11 + 4 unequal charges on the sphere S² with the Coulomb repulsion 1/r

15 classical particles lie on the unit sphere in ℝ³: 11 of kind A with charge q = 1 and 4 of kind B with charge q = 4. A pair at chord distance r has the energy qq′ times 1/r. Enclose the lowest total energy E₀.

Bounds are rounded outwards (lower ones down, upper ones up). Unless stated otherwise, gaps come from the printed bounds.

With t = x·y = 1 − r²/2, two unit charges have f(t) = 1/(2 − 2t)^(1/2). The zonal polynomials of S² are P₁ = t, P₂ = (3t² − 1)/2, P₃ = (5t³ − 3t)/2, P₄ = (35t⁴ − 30t² + 3)/8, … By the addition theorem, Σ_ij z_i z_j P_k(t_ij) ≥ 0 for any weights z.

First take z = q. Then any h = Σ c_k P_k ≤ f with c₁, c₂, … ≥ 0 gives E₀ ≥ [729c₀ − 75h(1)]/2, as Σq = 27 and Σq² = 75. That is the Delsarte–Yudin problem for M = 243/25 ≈ 9.72 equal particles. If their low multipoles vanished, a particle's partners would have Σ t^j = M⟨t^j⟩ − 1, with the uniform average ⟨t^j⟩, that is −1, 2.24, −1, 0.944, −1, … The best h of degree m touches f at the nodes t of their Gauss or Radau rule, with weights w, and proves 37.5 Σ w f. The table uses the unrounded t and w.
m | t (w) | f(t) | lower bound
1 | −0.115 (8.72) | 0.6697 | 219.0
2 | −1 (2.07), 0.161 (6.65) | 0.5000, 0.7718 | 231.2
3 | −0.672 (3.83), 0.323 (4.89) | 0.5468, 0.8591 | 236.03
4 | −1 (0.45), −0.586 (3.63), 0.341 (4.64) | 0.5000, 0.5614, 0.8711 | 236.38

A single h touches f at the same t for all pairs, whatever their charges. Instead give pairs of the kinds a and b their own h_ab = c_ab + Σ G_k[a, b] P_k ≤ f. If the matrices G_k are positive semidefinite, each multipole term T_k = ½ Σ_ij q_i q_j G_k[a_i, a_j] P_k(t_ij) is nonnegative, and E is a constant plus Σ_pairs qq′(f − h_ab) + Σ T_k. A certificate of degree 4, checked in interval arithmetic, is
h_AA = 0.85209 + 0.6115 P₁ + 0.4002 P₂ + 0.2361 P₃ + 0.0953 P₄
h_AB = 0.82567 + 0.5088 P₁ + 0.2626 P₂ + 0.1037 P₃ + 0.0227 P₄
h_BB = 0.79109 + 0.4234 P₁ + 0.1724 P₂ + 0.0456 P₃ + 0.0055 P₄
The G_k pass an exact positivity test, with determinants 3.2×10⁻⁵, 3.6×10⁻⁵, 1.2×10⁻⁵, 8.9×10⁻⁶. The constant is qq′c_ab for each pair, less ½q² Σ_k G_k[a, a] for each particle:
E₀ ≥ 55 × 0.85209 + 176 × 0.82567 + 96 × 0.79109 − 5.5 × 1.3431 − 32 × 0.6469 = 240.03966.

Semidefinite programs give the best certificates. The middle columns are the dual optimum's nearest shell with at least 0.05 partners, as t (partners), and are uncertified.
degree | A around A | A around B | B around B | lower bound | seconds
1 | 0.027 (10) | −0.094 (11) | −0.23 (3) | 219.5 | 0.09
2 | 0.361 (8.43) | 0.186 (7.6) | −0.032 (2.67) | 232.54 | 0.1
4 | 0.674 (4.15) | 0.374 (5.82) | 0.024 (2.13) | 240.06 | 0.2
5 | 0.706 (3.07) | 0.408 (6.18) | −0.003 (1.76) | 240.680 | 0.3
6 | 0.713 (2.6) | 0.439 (6.01) | 0.066 (1.07) | 241.050 | 0.3
10 | 0.709 (2.33) | 0.454 (6.12) | 0.081 (0.59) | 241.147 | 0.5
18 | 0.708 (2.33) | 0.455 (6.11) | 0.083 (0.59) | 241.149 | 1.0

The best of 800 numerical descents (point group C1) has its nearest pairs in these ranges (up to four in a row).
pairs | t (partners) | energy of all such pairs
A around A | 0.76 to 0.59 (2.91), 0.25 to 0.04 (1.64), −0.07 to −0.13 (0.73), −0.2 to −0.29 (0.55) | 44.8211
A around B | 0.52 to 0.38 (5), −0.03 to −0.05 (0.5), −0.11 to −0.16 (1.5), −0.24 to −0.3 (1.25) | 135.2713
B around B | 0.12 to 0.09 (1), −0.17 (0.5), −0.4 (0.5), −0.54 (0.5) | 61.2642
So 241.149 ≤ E₀ ≤ 241.357. Relative to the correlation energy (the 85.64 saved over random positions), the gap is 5.8% with a single h of degree 4, and with matrices 26% at degree 1, 10% at 2, 1.5% at 4, 0.79% at 5, 0.36% at 6, 0.25% at 10 and 0.24% at 18.

From unrounded values, the last gap comes from f − h on AB pairs (21%), f − h on BB pairs (17%), T₅ (11%), f − h on AA pairs (10%) and other terms, each no larger (41% in all). In the degree-18 certificate, the top eigenvectors of G₁, G₂, …, times the charges, weight a B 3.19, 2.4, 1.5, 0.54, −0.41, −1.25 times as much as an A, against the charge ratio 4.